Raising a lower bound with T1 and T2 operators, a few at a time: 6 electrons in 5 orbitals of vinyl chloride with its C2–H6 bond stretched to 1.70 Å

Vinyl chloride (C₂H₃Cl, SMILES C=CCl, with its heavy atoms numbered from the left), with its C2–H6 bond stretched from 1.08 to 1.70 Å. Bond lengths in Å: C1–C2 1.32. We keep 6 electrons in 5 localized RHF/6-31G orbitals, and freeze the other 26. Filled in the mean field: 1 = σ(C2–H6), 2 = p(Cl), 3 = π(C1–C2). Empty: 4 = π*(C1–C2), 5 = σ*(C2–H6).

Let a_p and b_p remove an up and a down electron from orbital p, and E_pq = a_p†a_q + b_p†b_q. Then H = Σ h_pq E_pq + ½ Σ (pq|rs) (E_pq E_rs − δ_qr E_ps) is defined by these rounded integrals, with h_pq = h_qp and (pq|rs) = (qp|rs) = (rs|pq). Any others are set to zero. That can drop small repulsion integrals. With that and the rounding, this H is only a model of the active space. Energies are in millihartree.
h11 = −2149, h22 = −1899, h33 = −1991, h44 = −1713, h55 = −1786, h15 = −276, h23 = −96, h24 = 32, h34 = 260
(11|11) = 534, (11|22) = 221, (11|33) = 332, (11|44) = 344, (11|55) = 522, (22|22) = 521, (22|33) = 231, (22|44) = 242, (22|55) = 225, (33|33) = 460, (33|44) = 467, (33|55) = 334, (44|44) = 495, (44|55) = 348, (55|55) = 549
(13|13) = 16, (14|14) = 21, (15|15) = 164, (23|23) = 4, (24|24) = 14, (34|34) = 142, (35|35) = 12, (45|45) = 17
(11|15) = 20, (11|23) = 12, (11|24) = −17, (11|34) = −93, (22|15) = 41, (22|23) = 8, (22|24) = 46, (22|34) = −42, (33|15) = 94, (33|24) = −34, (33|34) = −8, (44|15) = 104, (44|24) = −35, (44|34) = −4, (55|23) = 12, (55|24) = −16, (55|34) = −94
(12|13) = 2, (12|14) = −2, (12|35) = 2, (12|45) = −2, (13|14) = −18, (13|35) = 13, (13|45) = −15, (14|35) = −14, (14|45) = 18, (15|23) = 5, (15|24) = −8, (15|34) = −45, (23|34) = −20, (24|34) = −6, (35|45) = −13

E₀ is the lowest energy of this finite-basis H for 6 electrons with total spin 0. ⟨H⟩ is linear in the moments γ_pq = ⟨E_pq⟩ and Γ(pq|rs) = ⟨E_pq E_rs⟩ − δ_qr γ_ps, the spin-free one- and two-electron reduced density matrices (RDMs). As H is real, we can take the state to be real, with γ_pq = γ_qp and Γ(pq|rs) = Γ(rs|pq) = Γ(qp|sr). Minimizing ⟨H⟩ over all values of the moments that meet a chosen set of necessary conditions is a semidefinite program, and gives a lower bound (the variational 2-RDM method, or bootstrap).

Our operators are the excitations E_pq, the triplet excitations M_pq = √6 b_p†a_q, the singlet pairs S_pq = b_q a_p + b_p a_q, the triplet pairs T_pq = √6 a_q a_p, the hole pairs S† and T†, and c_p = √2 a_p and c†. The square roots only clear fractions. Averaging a state over all directions of its spin leaves γ and Γ unchanged, so we always do so, for trial states too. Then γ and Γ determine the averages of our operators' products, through ⟨a_p†a_q⟩ = γ_pq/2, ⟨a_p†b_r†b_s a_q⟩ = [2Γ(pq|rs) + Γ(ps|rq)]/6 and ⟨a_p†a_r†a_s a_q⟩ = [Γ(pq|rs) − Γ(ps|rq)]/6, and the same with a and b exchanged.

The N-representability conditions that we impose are:
- Sum rules, two for the number of electrons and one for the total spin: Σ γ_pp = 6, Σ_r Γ(pq|rr) = 5γ_pq and Σ_r Γ(pr|rq) = −γ_pq.
- The square O†O has ⟨O†O⟩ ≥ 0 for every real combination O of the operators in a chosen basis, so that their moment matrix ⟨A†B⟩ is positive semidefinite. It has a block for each type of operator, and the constant 1 counts as type E. Complete blocks give the P (S, T), Q (S†, T†) and G (E, M) conditions.

For a cubic operator O, the three-body terms cancel in the anticommutator {O†, O} = O†O + OO†, which we take as its square. So ⟨{O†, O}⟩ ≥ 0 is one more condition on the same moments (Erdahl). Cubic operators in the basis get blocks of their own, with entries ⟨{A†, B}⟩. The blocks Ec and Ma hold the products E_pq c_r (spin 1/2) and M_pq a_r (spin 3/2), and if complete they give the T2 condition. Sc and Ta hold S_pq c_r (spin 1/2) and T_pq a_r (spin 3/2), and give T1. Not all are independent, as S_pq c_r + S_qr c_p + S_rp c_q = 0.

This H is small enough to diagonalize, so we do that first. To make a trial state, we take the main kets of the exact lowest state, and optimize and round their amplitudes. This trial state, which we don't normalize, gives an upper bound. In its kets, pq creates the singlet pair a_p†b_q† + a_q†b_p†, and pp creates a_p†b_p†.
ψ = 500|11 22 33⟩ − 105|11 22 44⟩ − 100|22 33 55⟩ + 23|22 44 55⟩ − 22|13 22 45⟩ − 12|11 23 44⟩ − 6|22 33 44⟩ − 5|11 33 44⟩ − 4|11 22 55⟩ + 4|11 24 33⟩ − 4|15 22 33⟩ − 2|14 25 33⟩ + 2|15 22 44⟩ + 2|15 24 33⟩ + 2|23 44 55⟩ + |15 23 44⟩
Its energy is U ≈ −7535.761, and its correlation energy, counted from its first ket, is 69. The orbitals hold 1.92, 2.00, 1.91, 0.09 and 0.08 electrons. By the gap we mean U minus the lower bound, and by a gain or loss a rise or fall of the lower bound. We also use E₀ to judge our progress and decide when to stop.

We start with every linear and quadratic operator in the basis. The bound is then −7538.618.

At each step we look for single operators or small groups that would rule out the current minimizer, and shortlist them, mainly by cheap estimates that use ψ. We try each candidate by solving again, and keep the one that raises the bound most per operator. Those that we show or work through are picked afterwards: the winner, and a sample that favours large gains and violations. Choices are made before rounding, and ties or very near ties are broken arbitrarily. Gains, losses and computed bounds follow from the rounded gaps, so a very small gain or loss shows as zero. Moments, matrix entries, weights and other diagnostics are each rounded from unrounded values, so they can disagree in the last digits, or show as zero when small. Numbers are computed in floating point unless they are called proved. Proved bounds are rounded outwards, and the windows between them come from the printed numbers, as do percentages. By the minimizer we mean the optimal moments, taken near their analytic centre if they aren't unique.

In tables, O combines the new operators, and perhaps some already in the basis, so that its square has a negative average at the minimizer.

Steps 1 to 3, showing only what we keep:
step | gap | add | O | ⟨{O†, O}⟩ | in ψ | gain
1 | 2.857 | S45c1, S55c3 | S45c1 − 0.2 S55c3 | −0.032 | 0.0005 | 1.445
2 | 1.412 | S11c4, S13c5 | S13c5 − 0.2 S11c4 | −0.013 | 0.0009 | 0.293
3 | 1.119 | S33c4 | S33c4 − 0.1 S11c4 | −0.0087 | 0.0036 | 0.147

The dual solution is a certificate: it writes ⟨H⟩ as the bound plus nonnegative terms, such as weighted squares. A term's slack is its value in ψ, so the slacks add up to the gap and show where the bound, or ψ, falls short. In a tight certificate, an operator's square can therefore have a large weight only if the operator nearly annihilates ψ. A certificate's split into squares isn't unique, so squares that we quote in different places can come from different splits. If a square averages to −v at the minimizer, forcing it up to zero should raise the bound by about kv²/2, where k is its stiffness. A new operator often gains more than that, since it allows other squares too. One extra solve gives the stiffness of every square: 1/k = gᵀ(∇²Φ)⁻¹g, where g is the gradient of that average with respect to the independent moments, and Φ = −μ Σ log det is the interior-point solver's barrier, summed over the blocks and scalar inequalities, at the central path's point with μ = gap/200.

Step 4. The gap is 0.972. We try 25 candidates, and show 9.
Terms with most slack, taking at most one from each block: the square of E15 − 0.46 E34 − 0.41 E55 + 0.49 + … with weight 147 has 0.22; the square of S33c4 − 0.07 S11c4 + … with weight 36 has 0.09; the square of S13† − 0.47 S25† − 0.25 S12† − 0.12 S35† + … with weight 19 has 0.06.
(a) The minimizer has Γ(35|53) = −0.081 (−0.077 in ψ; coefficient 12 in ⟨H⟩, counting every term with this moment) and Γ(13|13) = 0.012 (0.008 in ψ; coefficient 16 in ⟨H⟩). For A = S33c4, B = S35c1 and C = S11c4,
⟨{A†, A}⟩ = 8 − 8γ33 − 4γ44 + 4Γ(33|33) + 4Γ(33|44) = 0.0038
⟨{A†, B}⟩ = 2Γ(14|53) = −0.0021, ⟨{B†, B}⟩ = 4 − 2γ11 − 2γ33 − 2γ55 + Γ(11|33) + Γ(11|55) + 2Γ(33|55) + 2Γ(35|53) = 0.0037
⟨{A†, C}⟩ = 4Γ(13|13) = 0.050, ⟨{B†, C}⟩ = −2Γ(13|45) − 2Γ(15|43) = −0.048, ⟨{C†, C}⟩ = 8 − 8γ11 − 4γ44 + 4Γ(11|11) + 4Γ(11|44) = 0.64
So O = A − B − 0.15C has ⟨{O†, O}⟩ = −0.0033, against 0.0022 in ψ.
Adding S35c1 would give the enlarged matrix the lowest eigenvalue −0.0018, whose eigenvector's square has stiffness 5800, which suggests a gain of 0.009. It gains 0.010.
(b) The minimizer has Γ(33|55) = 0.158 (0.154 in ψ) and Γ(13|13) = 0.012 (0.008 in ψ; coefficient 16 in ⟨H⟩). For A = M31a5 and B = M13a5,
⟨{A†, A}⟩ = 3γ33 − 2Γ(11|33) + Γ(11|55) − Γ(13|31) − Γ(15|51) − 2Γ(33|55) − Γ(35|53) = 0.0001
⟨{A†, B}⟩ = −3Γ(13|13) = −0.037, ⟨{B†, B}⟩ = 3γ11 − 2Γ(11|33) − 2Γ(11|55) − Γ(13|31) − Γ(15|51) + Γ(33|55) − Γ(35|53) = 0.48
So O = A + 0.1B has ⟨{O†, O}⟩ = −0.0025, against 0.0014 in ψ.
Adding M13a5 and M31a5 would give eigenvalue −0.0028 and stiffness 29000, so we expect 0.11. They gain 0.137, though neither helps alone.
Gains from other candidates: M11a4 and M31a5 → 0.104; S14c5 → 0.007; S22c4 → 0.046; S23c4 → 0.013; S34c2 → 0.015; S34c5 and S55c1 → 0.066; S44c3 → 0.014.
We keep M13a5 and M31a5. The new certificate has M13a5 in the square of M31a5 + 0.06 M13a5, with weight 78.

Step 5. The gap is 0.835. We try 39 candidates, and show 10.
Slack in each block or other part of the certificate, leaving out any that rounds to zero: E 0.48, M 0.10, S 0.05, S† 0.09, T† 0.04, Ma 0.02, Sc 0.06.
(a) The minimizer has Γ(33|55) = 0.159 (0.154 in ψ) and Γ(14|53) = −0.0007 (−0.0016 in ψ; coefficient −28 in ⟨H⟩). For A = M54a5 and B = M31a5,
⟨{A†, A}⟩ = 3γ55 − Γ(44|55) − 2Γ(45|54) − 3Γ(55|55) = 0.0006
⟨{A†, B}⟩ = −Γ(13|54) − 2Γ(14|53) = −0.0030, ⟨{B†, B}⟩ = 3γ33 − 2Γ(11|33) + Γ(11|55) − Γ(13|31) − Γ(15|51) − 2Γ(33|55) − Γ(35|53) = 0.0020
So O = A + 0.8B has ⟨{O†, O}⟩ = −0.0029, against 0.0020 in ψ.
Adding M54a5 would give eigenvalue −0.0019 and stiffness 4800, so we expect 0.009. It gains 0.010.
(b) The minimizer has Γ(34|55) = 0.003 (0.000 in ψ; coefficient −188 in ⟨H⟩) and Γ(11|44) = 0.177 (0.173 in ψ). For A = M41a5, B = M31a5 and C = M13a5,
⟨{A†, A}⟩ = 3γ44 − 2Γ(11|44) + Γ(11|55) − Γ(14|41) − Γ(15|51) − 2Γ(44|55) − Γ(45|54) = −0.0002
⟨{A†, B}⟩ = 3γ34 − 2Γ(11|34) − Γ(13|41) − 2Γ(34|55) − Γ(35|54) = −0.00042, ⟨{B†, B}⟩ = 3γ33 − 2Γ(11|33) + Γ(11|55) − Γ(13|31) − Γ(15|51) − 2Γ(33|55) − Γ(35|53) = 0.0020
⟨{A†, C}⟩ = −3Γ(13|14) = 0.000, ⟨{B†, C}⟩ = −3Γ(13|13) = −0.031, ⟨{C†, C}⟩ = 3γ11 − 2Γ(11|33) − 2Γ(11|55) − Γ(13|31) − Γ(15|51) + Γ(33|55) − Γ(35|53) = 0.48
So O = A + 0.8B + 0.05C has ⟨{O†, O}⟩ = −0.00087, against 0.0013 in ψ.
Adding M41a5 would give eigenvalue −0.00052 and stiffness 31000, so we expect 0.004. It gains 0.008.
(c) The minimizer has Γ(35|53) = −0.082 (−0.077 in ψ; coefficient 12 in ⟨H⟩) and Γ(14|53) = −0.0007 (−0.0016 in ψ; coefficient −28 in ⟨H⟩). For A = S15c3, B = S33c4 and C = S13c5,
⟨{A†, A}⟩ = 4 − 2γ11 − 2γ33 − 2γ55 + Γ(11|33) + 2Γ(11|55) + 2Γ(15|51) + Γ(33|55) = 0.0119
⟨{A†, B}⟩ = −2Γ(13|54) − 2Γ(14|53) = −0.0073, ⟨{B†, B}⟩ = 8 − 8γ33 − 4γ44 + 4Γ(33|33) + 4Γ(33|44) = 0.0040
⟨{A†, C}⟩ = −2 + γ11 + γ33 + γ55 − Γ(11|33) − Γ(11|55) − Γ(13|31) − Γ(15|51) + Γ(35|53) = −0.0187, ⟨{B†, C}⟩ = 2Γ(13|54) = 0.0087, ⟨{C†, C}⟩ = 4 − 2γ11 − 2γ33 − 2γ55 + 2Γ(11|33) + Γ(11|55) + 2Γ(13|31) + Γ(33|55) = 0.028
So O = A + 0.7B + 0.4C has ⟨{O†, O}⟩ = −0.0020, against 0.0018 in ψ.
Adding S15c3 would give eigenvalue −0.0021 and stiffness 4900, so we expect 0.011. It gains 0.051.
Gains from other candidates: M11a3 → 0.000; M13a4 and M31a4 → 0.018; S12c5 → 0.022; S14c5 → 0.001; S25c1 → 0.027; S34c5 and S35c4 → 0.047; S35c1 → 0.051.
We keep S15c3, which takes three electrons from σ(C2–H6), π(C1–C2) and σ*(C2–H6). Since S15c3 takes an electron from the nearly empty σ*(C2–H6), and its adjoint puts an electron into the nearly full σ(C2–H6), both nearly annihilate ψ, and its square averages to only 0.0082 there. The new certificate has S15c3 in the square of S15c3 + 0.91 S13c5 + 0.15 S33c4 − 0.07 S11c4 + …, with weight 36, and its cross terms with S15c3 supply −22 of the coefficient −30 of Γ(13|54) in ⟨H⟩.

Step 6. The gap is 0.784. We try 38 candidates, and show 10.
(a) The minimizer has Γ(33|55) = 0.159 (0.154 in ψ). For A = M31a5, B = M13a5 and C = M51a3,
⟨{A†, A}⟩ = 3γ33 − 2Γ(11|33) + Γ(11|55) − Γ(13|31) − Γ(15|51) − 2Γ(33|55) − Γ(35|53) = 0.0017
⟨{A†, B}⟩ = −3Γ(13|13) = −0.0287, ⟨{B†, B}⟩ = 3γ11 − 2Γ(11|33) − 2Γ(11|55) − Γ(13|31) − Γ(15|51) + Γ(33|55) − Γ(35|53) = 0.48
⟨{A†, C}⟩ = −3Γ(35|35) = 0.019, ⟨{B†, C}⟩ = 3Γ(15|15) = −1.16, ⟨{C†, C}⟩ = 3γ55 + Γ(11|33) − 2Γ(11|55) − Γ(13|31) − Γ(15|51) − 2Γ(33|55) − Γ(35|53) = 5.48
So O = A + 0.1B + 0.02C has ⟨{O†, O}⟩ = −0.00093, against 0.00083 in ψ.
Adding M51a3 would give eigenvalue −0.0010 and stiffness 24000, so we expect 0.012. It gains 0.029.
(b) The minimizer has Γ(15|43) = −0.041 (−0.032 in ψ; coefficient −90 in ⟨H⟩) and γ55 = 0.0855 (0.0844 in ψ). For A = S15c3, B = S25c1, C = S45c1 and D = S11c4,
⟨{A†, A}⟩ = 4 − 2γ11 − 2γ33 − 2γ55 + Γ(11|33) + 2Γ(11|55) + 2Γ(15|51) + Γ(33|55) = 0.0116
⟨{A†, B}⟩ = γ23 + Γ(12|31) − Γ(23|55) − Γ(25|53) = 0.0017, ⟨{B†, B}⟩ = 4 − 2γ11 − 2γ22 − 2γ55 + Γ(11|22) + Γ(11|55) + 2Γ(22|55) + 2Γ(25|52) = 0.0076
⟨{A†, C}⟩ = γ34 + Γ(13|41) − Γ(34|55) − Γ(35|54) = 0.0040, ⟨{B†, C}⟩ = −2γ24 + Γ(11|24) + 2Γ(24|55) + 2Γ(25|54) = −0.0010, ⟨{C†, C}⟩ = 4 − 2γ11 − 2γ44 − 2γ55 + Γ(11|44) + Γ(11|55) + 2Γ(44|55) + 2Γ(45|54) = 0.029
⟨{A†, D}⟩ = 2Γ(15|43) = −0.0812, ⟨{B†, D}⟩ = −2Γ(12|45) − 2Γ(15|42) = 0.013, ⟨{C†, D}⟩ = 2γ15 − 2Γ(11|15) − 2Γ(14|45) − 2Γ(15|44) = 0.015, ⟨{D†, D}⟩ = 8 − 8γ11 − 4γ44 + 4Γ(11|11) + 4Γ(11|44) = 0.642
So O = A − 0.4B − 0.2C + 0.14D has ⟨{O†, O}⟩ = −0.0016, against 0.00088 in ψ.
Adding S25c1 would give eigenvalue −0.0016 and stiffness 22000, so we expect 0.028. It gains 0.042.
Gains from other candidates: M11a3 → 0.000; M41a5 → 0.007; S12c5 → 0.031; S24c1, S33c5 and S34c1 → 0.036; S24c3 → 0.003; S33c1, S44c1 and S55c1 → 0.036; S44c3 → 0.001; S55c4 → 0.014.
We keep S25c1, which takes three electrons from σ(C2–H6), p(Cl) and σ*(C2–H6). Since S25c1 takes an electron from the nearly empty σ*(C2–H6), and its adjoint puts an electron into the nearly full p(Cl), both nearly annihilate ψ, and its square averages to only 0.0080 there. The new certificate has S25c1 in the square of S15c3 − 0.34 S25c1 − 0.27 S45c1 + 0.12 S11c4 + …, with weight 40.

Step 7. The gap is 0.742. We try 39 candidates, and show 7.
(a) The minimizer has Γ(13|41) = 0.006 (0.001 in ψ; coefficient −36 in ⟨H⟩) and Γ(14|41) = −0.090 (−0.086 in ψ; coefficient 21 in ⟨H⟩). For A = S14c5, B = S13c5, C = S11c4 and D = S55c3,
⟨{A†, A}⟩ = 4 − 2γ11 − 2γ44 − 2γ55 + 2Γ(11|44) + Γ(11|55) + 2Γ(14|41) + Γ(44|55) = 0.0039
⟨{A†, B}⟩ = −2γ34 + 2Γ(11|34) + 2Γ(13|41) + Γ(34|55) = 0.0053, ⟨{B†, B}⟩ = 4 − 2γ11 − 2γ33 − 2γ55 + 2Γ(11|33) + Γ(11|55) + 2Γ(13|31) + Γ(33|55) = 0.0283
⟨{A†, C}⟩ = 2γ15 − 2Γ(11|15) + 2Γ(14|45) = 0.0104, ⟨{B†, C}⟩ = 2Γ(13|45) = 0.132, ⟨{C†, C}⟩ = 8 − 8γ11 − 4γ44 + 4Γ(11|11) + 4Γ(11|44) = 0.64
⟨{A†, D}⟩ = −2Γ(13|45) − 2Γ(15|43) = −0.052, ⟨{B†, D}⟩ = 2γ15 − 2Γ(13|35) − 2Γ(15|33) − 2Γ(15|55) = −0.013, ⟨{C†, D}⟩ = 0, ⟨{D†, D}⟩ = 8 − 4γ33 − 8γ55 + 4Γ(33|55) + 4Γ(55|55) = 0.63
So O = A − 0.7B + 0.1C + 0.07D has ⟨{O†, O}⟩ = −0.0026, against 0.0018 in ψ.
Adding S14c5 would give eigenvalue −0.0027 and stiffness 9300, so we expect 0.034. It gains 0.048.
(b) The minimizer has Γ(14|41) = −0.090 (−0.086 in ψ; coefficient 21 in ⟨H⟩) and Γ(13|41) = 0.006 (0.001 in ψ; coefficient −36 in ⟨H⟩). For A = S15c4, B = S45c1 and C = S13c5,
⟨{A†, A}⟩ = 4 − 2γ11 − 2γ44 − 2γ55 + Γ(11|44) + 2Γ(11|55) + 2Γ(15|51) + Γ(44|55) = 0.01237
⟨{A†, B}⟩ = −2 + γ11 + γ44 + γ55 − Γ(11|55) + Γ(14|41) − Γ(15|51) − Γ(44|55) − Γ(45|54) = −0.01874, ⟨{B†, B}⟩ = 4 − 2γ11 − 2γ44 − 2γ55 + Γ(11|44) + Γ(11|55) + 2Γ(44|55) + 2Γ(45|54) = 0.0290
⟨{A†, C}⟩ = γ34 − Γ(11|34) − Γ(13|41) + Γ(35|54) = −0.0048, ⟨{B†, C}⟩ = γ34 − Γ(11|34) − Γ(13|41) − Γ(34|55) − Γ(35|54) = −0.0005, ⟨{C†, C}⟩ = 4 − 2γ11 − 2γ33 − 2γ55 + 2Γ(11|33) + Γ(11|55) + 2Γ(13|31) + Γ(33|55) = 0.028
So O = A + 0.6B + 0.2C has ⟨{O†, O}⟩ = −0.00060, against 0.0011 in ψ.
Adding S15c4 would give eigenvalue −0.0020 and stiffness 13000, so we expect 0.026. It gains 0.048.
Gains from other candidates: M11a5 and M31a4 → 0.013; M32a3 → 0.001; M43a5, M44a5 and M51a5 → 0.032; M51a3 → 0.020; S44c2 → 0.001.
We keep S14c5, which takes three electrons from σ(C2–H6), π*(C1–C2) and σ*(C2–H6).

Step 8. The gap is 0.694. We try 36 candidates, and show 6.
add | lowest eigenvector of the enlarged matrix | eigenvalue −v | eigenvector's square in ψ | k | kv²/2 | gain
M32a3 | M31a5 + 0.07 M32a3 + 0.06 M13a5 | −0.000086 | 0.00029 | 120000 | <0.001 | 0.001
M41a4, M43a5, M44a5 | 0.7 M44a5 + 0.7 M41a4 − 0.1 M43a5 | −0.0027 | 0.0011 | 6300 | 0.023 | 0.025
S12c5 | 0.8 S15c3 − 0.3 S13c5 + 0.3 S14c5 + 0.3 S12c5 + … | −0.00053 | 0.00055 | 76000 | 0.011 | 0.027
S22c4 | 0.8 S33c4 − 0.4 S14c5 − 0.3 S45c1 − 0.05 S22c4 + … | −0.00071 | 0.0013 | 22000 | 0.006 | 0.006
S24c3 | 0.8 S33c4 + 0.4 S24c3 + 0.2 S13c5 − 0.2 S45c1 + … | −0.0013 | 0.0012 | 9800 | 0.008 | 0.010
S55c4 | 0.6 S33c4 + 0.5 S15c3 − 0.4 S13c5 − 0.015 S55c4 + … | −0.00075 | 0.0013 | 32000 | 0.009 | 0.022
We keep S12c5, which takes three electrons from σ(C2–H6), p(Cl) and σ*(C2–H6).

Step 9. The gap is 0.667. We try 52 candidates, and show 6.
Gains from some candidates: M11a2 and M32a3 → 0.004; M21a5 → 0.019; M41a4, M43a5 and M44a5 → 0.022; S11c3 → 0.003; S24c3 → 0.010; S55c4 → 0.018.
A larger group can help where its members can't. So when progress is slow, we may also add many of a block's operators at once, and repeatedly drop those that the certificate needs least. Of the groups along the way that are small enough for one step (never over 14) and keep over 15% of the gain that the pruning starts with, we take the one that gains most per operator. Blocks that are hardly violated or lack fewer than four operators are left out. A dash means that the operators added gain too little to be worth pruning, or that pruning left no such group. In block Ec the pruning starts from only 64 of the missing operators.
block | lowest eigenvalue if complete | missing operators | gain from all | group left by pruning | its gain | per operator
Ec | −0.0044 | 125 | 0.553 | – | – | –
Ma | −0.0067 | 48 | 0.340 | M12a3, M13a4, M31a2, M31a3, M41a3, M43a5, M52a3, M52a4, M53a4 | 0.129 | 0.014
Sc | −0.0069 | 41 | 0.335 | S11c2, S11c5, S22c3, S24c1, S33c2, S33c5, S34c1, S35c4, S44c3, S55c1, S55c2 | 0.205 | 0.019
We keep M21a5, which takes two electrons from σ(C2–H6) and σ*(C2–H6) and puts one into p(Cl).

Step 10. The gap is 0.648. We try 50 candidates, and show 9.
Terms with most slack: the square of E34 − 0.43 E15 + 0.22 E43 + 0.2 E24 + … with weight 182 has 0.17; the square of S13† + 0.91 S12† − 0.29 S25† − 0.1 S45† + … with weight 39 has 0.09; the square of S44 − 0.29 S55 + 0.23 S15 + 0.21 S33 + … with weight 42 has 0.038.
add | eigenvector | −v | in ψ | k | kv²/2 | gain
E13c4, E14c3, E34c1 | 0.9 E14c3 + 0.4 E13c4 + 0.04 E34c1 | −0.00039 | 0.00059 | 120000 | 0.009 | 0.009
M41a4, M43a5, M44a5 | 0.8 M44a5 + 0.6 M41a4 − 0.1 M43a5 | −0.0025 | 0.0011 | 6200 | 0.019 | 0.019
M51a3 | M31a5 − 0.1 M21a5 + 0.09 M13a5 + 0.014 M51a3 | −0.00053 | 0.00035 | 50000 | 0.007 | 0.018
M52a5 | M31a5 − 0.1 M21a5 − 0.08 M52a5 + 0.06 M13a5 | −0.00014 | 0.00025 | 73000 | 0.001 | 0.002
S22c3, S33c2, S44c3 | 0.8 S44c3 + 0.4 S15c3 − 0.2 S13c5 + 0.1 S12c5 + … | −0.0021 | 0.00052 | 4600 | 0.010 | 0.028
S24c1, S33c5, S34c1 | S34c1 − 0.1 S24c1 + 0.1 S33c5 | −0.0015 | 0.00064 | 37000 | 0.042 | 0.042
S34c1, S44c1, S55c1 | S55c1 − 0.1 S34c1 − 0.06 S44c1 | −0.0011 | 0.00044 | 9300 | 0.006 | 0.008
S44c2 | 0.7 S14c5 − 0.6 S33c4 + 0.4 S45c1 − 0.022 S44c2 + … | −0.00015 | 0.0010 | 40000 | <0.001 | 0.001
S55c4 | 0.6 S33c4 − 0.4 S13c5 − 0.4 S45c1 − 0.014 S55c4 + … | −0.00067 | 0.0012 | 29000 | 0.007 | 0.015
We keep M51a3, which takes two electrons from σ(C2–H6) and π(C1–C2) and puts one into σ*(C2–H6).

Step 11. The gap is 0.630. We try 49 candidates, and show 6.
Gains from some candidates: M41a4, M43a5 and M44a5 → 0.018; S22c3, S33c2 and S44c3 → 0.030; S23c4 → 0.001; S24c1, S33c5, S34c1 and S55c1 → 0.050; S44c2 → 0.001; S55c4 → 0.011.
We again add many operators at once and prune them. In block Ec the pruning starts from only 64 of the missing operators.
block | lowest eigenvalue if complete | missing operators | gain from all | group left by pruning | its gain | per operator
Ec | −0.0040 | 125 | 0.516 | – | – | –
Ma | −0.0063 | 46 | 0.303 | M11a4, M12a3, M13a4, M23a4, M31a2, M31a3, M41a3, M51a2, M51a4, M51a5, M52a3, M52a4, M53a4, M54a5 | 0.135 | 0.010
Sc | −0.0065 | 41 | 0.298 | S11c2, S11c3, S11c5, S22c3, S24c1, S33c2, S33c5, S34c1, S35c4, S44c2, S44c3, S55c1, S55c2 | 0.199 | 0.015
We keep S11c2, S11c3, S11c5, S22c3, S24c1, S33c2, S33c5, S34c1, S35c4, S44c2, S44c3, S55c1 and S55c2.

Step 12. The gap is 0.431. We try 36 candidates, and show 7.
Slack by part: E 0.129, M 0.039, S† 0.157, T† 0.007, Sc 0.099.
Terms with most slack: the square of E34 − 0.74 E15 + 0.51 E24 − 0.28 E23 + … with weight 104 has 0.12; the square of S13† + 0.64 S12† − 0.37 S25† − 0.09 S45† + … with weight 48 has 0.11.
add | eigenvector | −v | in ψ | k | kv²/2 | gain
M11a2, M32a3 | 0.8 M31a5 + 0.4 M32a3 − 0.4 M11a2 − 0.08 M21a5 + … | −0.00035 | 0.00023 | 22000 | 0.001 | 0.003
S23c4 | 0.7 S44c2 − 0.4 S45c1 + 0.4 S44c3 + 0.1 S23c4 + … | −0.00015 | 0.00034 | 150000 | 0.002 | 0.004
S24c3 | 0.5 S13c5 − 0.5 S15c3 + 0.3 S44c3 − 0.2 S24c3 + … | −0.00010 | 0.00023 | 190000 | 0.001 | 0.003
S33c1 | 0.7 S55c1 + 0.5 S35c4 + 0.4 S11c5 − 0.004 S33c1 + … | −0.000056 | 0.00019 | 340000 | 0.001 | 0.002
S34c5 | 0.5 S34c1 − 0.5 S34c5 + 0.4 S35c4 − 0.4 S11c5 + … | −0.0013 | 0.00032 | 16000 | 0.014 | 0.021
S44c1 | 0.7 S34c1 + 0.6 S35c4 − 0.4 S55c1 + 0.07 S44c1 + … | −0.0012 | 0.00036 | 14000 | 0.010 | 0.014
S45c3 | 0.5 S35c4 + 0.5 S34c1 − 0.4 S55c1 + 0.3 S45c3 + … | −0.00091 | 0.00020 | 40000 | 0.017 | 0.021
We keep S34c5, which takes three electrons from π(C1–C2), π*(C1–C2) and σ*(C2–H6). The new certificate has S34c5 in the square of S34c1 − 0.67 S55c1 − 0.45 S34c5 + 0.25 S35c4 + …, with weight 19, and its cross terms with S34c5 supply 4.4 of the coefficient 12 of Γ(35|53) in ⟨H⟩.

Step 13. The gap is 0.410. We try 34 candidates, and show 7.
add | eigenvector | −v | in ψ | k | kv²/2 | gain
M11a2, M32a3 | 0.8 M31a5 + 0.4 M32a3 − 0.4 M11a2 − 0.08 M21a5 + … | −0.00033 | 0.00025 | 20000 | 0.001 | 0.002
S13c2, S44c1, S45c2 | 0.7 S34c5 − 0.5 S45c2 − 0.4 S35c4 − 0.3 S34c1 + … | −0.00069 | 0.0018 | 39000 | 0.009 | 0.021
S13c4 | 0.7 S35c4 − 0.6 S34c5 + 0.2 S13c4 + 0.2 S11c5 + … | −0.00015 | 0.00074 | 38000 | <0.001 | 0.003
S13c4, S24c5, S44c5 | 0.6 S35c4 − 0.5 S34c5 + 0.3 S11c5 − 0.3 S34c1 + … | −0.00089 | 0.00083 | 37000 | 0.015 | 0.019
S14c2 | 0.8 S35c4 − 0.6 S34c5 + 0.2 S11c5 − 0.03 S14c2 + … | −0.00011 | 0.00069 | 48000 | <0.001 | 0.002
S23c1 | 0.7 S34c1 − 0.5 S35c4 + 0.5 S34c5 − 0.013 S23c1 + … | −0.00058 | 0.00035 | 51000 | 0.009 | 0.009
S33c1 | 0.6 S55c1 − 0.6 S34c1 + 0.4 S34c5 − 0.011 S33c1 + … | −0.00041 | 0.00035 | 140000 | 0.012 | 0.016
We keep S33c1, which takes three electrons from σ(C2–H6) and π(C1–C2).

Step 14. The gap is 0.394. We try 37 candidates, and show 8.
(a) The minimizer has Γ(35|53) = −0.081 (−0.077 in ψ; coefficient 12 in ⟨H⟩) and Γ(44|55) = 0.011 (0.015 in ψ). For A = S35c4, B = S34c5 and C = S24c5,
⟨{A†, A}⟩ = 4 − 2γ33 − 2γ44 − 2γ55 + Γ(33|44) + 2Γ(33|55) + 2Γ(35|53) + Γ(44|55) = 0.00541
⟨{A†, B}⟩ = −2 + γ33 + γ44 + γ55 − Γ(33|44) − Γ(33|55) − Γ(34|43) − Γ(35|53) + Γ(45|54) = 0.006581, ⟨{B†, B}⟩ = 4 − 2γ33 − 2γ44 − 2γ55 + 2Γ(33|44) + Γ(33|55) + 2Γ(34|43) + Γ(44|55) = 0.00841
⟨{A†, C}⟩ = γ23 − Γ(23|44) − Γ(23|55) − Γ(24|43) − Γ(25|53) = −0.00034, ⟨{B†, C}⟩ = −2γ23 + 2Γ(23|44) + Γ(23|55) + 2Γ(24|43) = 0.00221, ⟨{C†, C}⟩ = 4 − 2γ22 − 2γ44 − 2γ55 + 2Γ(22|44) + Γ(22|55) + 2Γ(24|42) + Γ(44|55) = 0.0114
So O = A − 0.8B + 0.2C has ⟨{O†, O}⟩ = −0.00012, against 0.00068 in ψ.
Adding S24c5 would give eigenvalue −0.00038 and stiffness 71000, so we expect 0.005. It gains 0.005.
(b) The minimizer has Γ(44|55) = 0.011 (0.015 in ψ) and Γ(35|53) = −0.081 (−0.077 in ψ; coefficient 12 in ⟨H⟩). For A = S35c4, B = S45c2, C = S34c5 and D = S13c2,
⟨{A†, A}⟩ = 4 − 2γ33 − 2γ44 − 2γ55 + Γ(33|44) + 2Γ(33|55) + 2Γ(35|53) + Γ(44|55) = 0.00541
⟨{A†, B}⟩ = γ23 − Γ(23|55) + Γ(24|43) − Γ(25|53) = 0.00167, ⟨{B†, B}⟩ = 4 − 2γ22 − 2γ44 − 2γ55 + Γ(22|44) + Γ(22|55) + 2Γ(44|55) + 2Γ(45|54) = 0.03056
⟨{A†, C}⟩ = −2 + γ33 + γ44 + γ55 − Γ(33|44) − Γ(33|55) − Γ(34|43) − Γ(35|53) + Γ(45|54) = 0.00658, ⟨{B†, C}⟩ = γ23 − Γ(23|44) − Γ(24|43) + Γ(25|53) = −0.00187, ⟨{C†, C}⟩ = 4 − 2γ33 − 2γ44 − 2γ55 + 2Γ(33|44) + Γ(33|55) + 2Γ(34|43) + Γ(44|55) = 0.0084
⟨{A†, D}⟩ = Γ(15|24) = 0.0231, ⟨{B†, D}⟩ = 2Γ(14|35) + 2Γ(15|34) = 0.3340, ⟨{C†, D}⟩ = Γ(14|25) = −0.0232, ⟨{D†, D}⟩ = 4 − 2γ11 − 2γ22 − 2γ33 + Γ(11|22) + 2Γ(11|33) + 2Γ(13|31) + Γ(22|33) = 3.673
So O = A + 0.9B − 0.8C − 0.1D has ⟨{O†, O}⟩ = −0.0010, against 0.0050 in ψ.
Adding S13c2 and S45c2 would give eigenvalue −0.00066 and stiffness 32000, so we expect 0.007. They gain 0.021, and separately they gain 0.005 and 0.004.
Gains from other candidates: M31a2, M31a3 and M43a5 → 0.006; S13c2, S14c3 and S45c2 → 0.024; S13c4 → 0.004; S14c3 → 0.004; S23c1 → 0.009; S35c2 → 0.003.
We keep S13c2 and S45c2. To see why S45c2 and S13c2 go together, note that S45c2|13 22 45⟩ = −2 S13c2|11 22 33⟩. These kets have amplitudes −22 and 500 in ψ, so they cancel in S45c2 − 0.088 S13c2. Its square averages to 0.0056 in ψ, against 0.036 for S45c2 alone. The new certificate has S13c2 in the square of S34c1 + 0.79 S35c4 − 0.63 S34c5 + 0.56 S45c2 − 0.05 S13c2 + …, with weight 21, and its cross terms with S13c2 supply −2.3 of the coefficient −4 of Γ(12|41) in ⟨H⟩.

Step 15. The gap is 0.373. We try 39 candidates, and show 10.
add | eigenvector | −v | in ψ | k | kv²/2 | gain
M42a4, M51a2, M52a5 | 0.8 M31a5 − 0.4 M52a5 − 0.4 M42a4 − 0.07 M21a5 + … | −0.00011 | 0.00017 | 25000 | <0.001 | 0.000
S12c3 | 0.8 S34c1 − 0.4 S35c4 + 0.3 S34c5 + 0.01 S12c3 + … | −0.00030 | 0.00034 | 180000 | 0.008 | 0.008
S13c4 | 0.7 S35c4 − 0.5 S34c5 − 0.3 S34c1 + 0.2 S13c4 + … | −0.00014 | 0.00054 | 82000 | 0.001 | 0.003
S13c4, S44c5 | 0.7 S35c4 − 0.5 S34c5 + 0.4 S11c5 + 0.2 S13c4 + … | −0.00031 | 0.00061 | 70000 | 0.003 | 0.006
S14c3 | 0.7 S35c4 − 0.5 S34c5 − 0.3 S34c1 − 0.2 S14c3 + … | −0.00012 | 0.00047 | 120000 | 0.001 | 0.003
S23c1 | 0.8 S34c1 − 0.4 S35c4 + 0.3 S34c5 − 0.01 S23c1 + … | −0.00030 | 0.00034 | 180000 | 0.008 | 0.008
S23c5 | 0.7 S34c1 − 0.5 S34c5 − 0.3 S55c1 + 0.019 S23c5 + … | −0.000054 | 0.00064 | 790000 | 0.001 | 0.003
S25c3 | 0.6 S35c4 + 0.6 S55c1 + 0.4 S11c5 + 0.012 S25c3 + … | −0.000018 | 0.00036 | 550000 | <0.001 | 0.001
S44c5 | 0.7 S35c4 − 0.6 S34c5 + 0.4 S11c5 + 0.008 S44c5 + … | −0.00017 | 0.00047 | 110000 | 0.002 | 0.003
S55c4 | 0.5 S14c5 + 0.4 S15c3 − 0.4 S13c5 − 0.007 S55c4 + … | −0.00012 | 0.00030 | 250000 | 0.002 | 0.004
We keep S12c3, which takes three electrons from σ(C2–H6), p(Cl) and π(C1–C2).

Step 16. The gap is 0.365. We try 29 candidates, and show 8.
add | eigenvector | −v | in ψ | k | kv²/2 | gain
M11a2, M32a3, M43a4 | 0.9 M31a5 + 0.4 M32a3 − 0.4 M11a2 − 0.08 M21a5 + … | −0.000022 | 0.00015 | 31000 | <0.001 | 0.000
S12c4 | 0.7 S35c4 − 0.5 S34c1 − 0.4 S34c5 + 0.016 S12c4 + … | −0.000029 | 0.00035 | 170000 | <0.001 | 0.000
S14c3 | 0.7 S35c4 + 0.4 S55c1 + 0.3 S11c5 − 0.1 S14c3 + … | −0.000037 | 0.00039 | 260000 | <0.001 | 0.001
S23c4, S55c4 | 0.6 S44c2 − 0.4 S15c3 + 0.4 S13c5 − 0.3 S14c5 + … | −0.00021 | 0.00023 | 160000 | 0.004 | 0.009
S24c3, S55c4 | 0.5 S15c3 − 0.4 S13c5 + 0.3 S14c5 − 0.3 S55c2 + … | −0.00021 | 0.00021 | 160000 | 0.004 | 0.008
S24c5, S44c1, S44c5 | 0.8 S34c5 − 0.4 S11c5 + 0.3 S34c1 − 0.2 S35c4 + … | −0.00039 | 0.00032 | 97000 | 0.007 | 0.012
S44c1 | 0.7 S34c5 + 0.6 S34c1 − 0.2 S55c1 + 0.1 S44c1 + … | −0.00018 | 0.00026 | 150000 | 0.002 | 0.004
S44c1, S44c5 | 0.8 S34c5 − 0.4 S11c5 + 0.3 S34c1 − 0.2 S35c4 + … | −0.00035 | 0.00036 | 94000 | 0.006 | 0.010
We keep S44c1 and S44c5.

Step 17. The gap is 0.355. We try 27 candidates, and show 6.
add | eigenvector | −v | in ψ | k | kv²/2 | gain
M11a2, M32a3, M43a4 | 0.9 M31a5 + 0.4 M32a3 − 0.4 M11a2 − 0.09 M21a5 + … | −0.000070 | 0.00015 | 40000 | <0.001 | 0.000
S22c4, S24c3, S55c4 | 0.5 S13c5 − 0.4 S15c3 − 0.4 S33c4 + 0.3 S55c2 + … | −0.00028 | 0.00022 | 140000 | 0.005 | 0.011
S23c4 | 0.7 S44c2 + 0.4 S44c3 − 0.3 S45c1 + 0.1 S23c4 + … | −0.00013 | 0.00025 | 250000 | 0.002 | 0.004
S24c3 | 0.7 S15c3 + 0.4 S14c5 − 0.3 S44c3 + 0.1 S24c3 + … | −0.000062 | 0.00017 | 450000 | 0.001 | 0.002
S24c5 | 0.8 S34c5 + 0.5 S34c1 − 0.3 S11c5 − 0.1 S24c5 + … | −0.000060 | 0.00029 | 480000 | 0.001 | 0.002
S55c4 | 0.6 S13c5 − 0.5 S14c5 − 0.4 S15c3 + 0.008 S55c4 + … | −0.00015 | 0.00025 | 150000 | 0.002 | 0.004
We keep S23c4, which takes three electrons from p(Cl), π(C1–C2) and π*(C1–C2).

At steps 8, 14 and 16 we also tried adding many operators at once and pruning them, but got no better small group. With 34 operators added, the bound is −7536.112 and the gap is 0.351. We stop here, after trying two more steps and undoing them, because they gain little per operator. The first one's best candidate, S55c4, would gain only 0.004. Adding many operators at once and pruning them gives no better small group.

To judge what completing one block would gain, we can add up kv²/2 over the negative eigenvectors that it would have at the last minimizer:
block | lowest eigenvalue | Σ kv²/2 | gain
Ec | −0.0024 | 0.46 | 0.237
Ma | −0.00056 | 0.022 | 0.041
Sc | −0.00023 | 0.009 | 0.019
Ta | 0 | 0 | 0.000
Completing every cubic block would leave a gap of 0.112.

To see which of the first 16 choices still matter, we take each out of the final basis in turn:
operators | gain when added | loss if removed now
S45c1, S55c3 | 1.445 | 0.113
S11c4, S13c5 | 0.293 | 0.078
S33c4 | 0.147 | 0.002
M13a5, M31a5 | 0.137 | 0.000
S15c3 | 0.051 | 0.032
S25c1 | 0.042 | 0.025
S14c5 | 0.048 | 0.064
S12c5 | 0.027 | 0.015
M21a5 | 0.019 | 0.000
M51a3 | 0.018 | 0.000
S11c2, S11c3, S11c5, S22c3, S24c1, S33c2, S33c5, S34c1, S35c4, S44c2, S44c3, S55c1, S55c2 | 0.199 | 0.224
S34c5 | 0.021 | 0.013
S33c1 | 0.016 | 0.009
S13c2, S45c2 | 0.021 | 0.026
S12c3 | 0.008 | 0.009
S44c1, S44c5 | 0.010 | 0.009

A cheaper search takes the candidate with the highest score per operator at each step, without trying the others. Let −v be the lowest eigenvalue that the candidate's block would have at the minimizer, and s the average in ψ of that eigenvector's square. To offset the factors √6, we divide the violations in blocks Ma and Ta by 1.5 before comparing them. From the same start, each score picks up to 13 operators, and stops sooner if it finds no candidate that fits. These are its picks, and the gap after each:
By the violation v: S45c1 and S55c3 → 1.412; S44c3 → 1.282; S14c5 → 1.177; S44c2 → 0.971; S55c1 → 0.961; S44c1 → 0.916; S33c4 → 0.862; S11c3 → 0.810; S15c3 and S35c1 → 0.765; S25c1 → 0.750; S11c4 → 0.649.
By the relative violation v/(v + s): M11a5 and M31a4 → 1.634; M44a5 → 1.370; M13a4 → 0.963; M31a3 → 0.935; M53a4 → 0.875; M31a5 → 0.863; M11a4 → 0.825; M31a2 → 0.809; M41a5 → 0.788; M53a5 → 0.782; M13a5 → 0.707; M23a4 → 0.671.
By their product v²/(v + s): S45c1 and S55c3 → 1.412; S44c3 → 1.282; S14c5 → 1.177; S44c2 → 0.971; S34c5 and S55c1 → 0.909; S33c4 → 0.847; S15c3 and S35c1 → 0.813; S11c3 → 0.752; S11c4 → 0.690; S25c1 → 0.619.
By the estimate kv²/2, capped at gap × v/(v + s): E31c5 and E45c5 → 1.553; E13c5 → 1.234; E45c1 → 1.113; E31c1 → 0.960; S34c5 and S55c1 → 0.882; E54c1 → 0.829; E44c4 → 0.814; E34c4 → 0.799; E55c4 → 0.787; S11c5 and S14c3 → 0.757.
The search above left 0.630 after 13 operators.

The sum-of-squares certificate for the conditions that we chose, rounded to rational numbers and verified in exact arithmetic, proves E₀ ≥ −7536.112. These are some of its main squares:
weight | operator | slack
92 | S11† + 0.2 S55† + 0.06 S33† + 0.04 S24† + … | 0.017
70 | S15c3 + 0.39 S45c1 + 0.3 S14c5 − 0.21 S25c1 + … | 0.012
42 | S14c5 − 0.33 S44c3 − 0.26 S55c2 − 0.12 S45c1 + … | 0.011
35 | S45c1 − 0.71 S55c2 + 0.66 S13c5 − 0.27 S55c3 + … | 0.010
28 | S44c2 + 0.55 S44c3 + 0.22 S33c2 − 0.13 S33c4 + … | 0.016
16 | S34c1 + 0.71 S35c4 + 0.65 S45c2 − 0.14 S24c1 + … | 0.040
Note that S44c2|11 22 44⟩ = S33c2|11 22 33⟩. These kets have amplitudes −105 and 500 in ψ, so they cancel in S44c2 + 0.21 S33c2. Its square averages to 0.0057 in ψ, against 0.34 for S44c2 alone.

With the trial state, we have proved −7536.112 ≤ E₀ ≤ −7535.761, a window of 0.351, or 0.51% of ψ's correlation energy. Our earlier diagonalization gave E₀ ≈ −7535.818, so the lower bound is off by 0.294 and the upper by 0.057.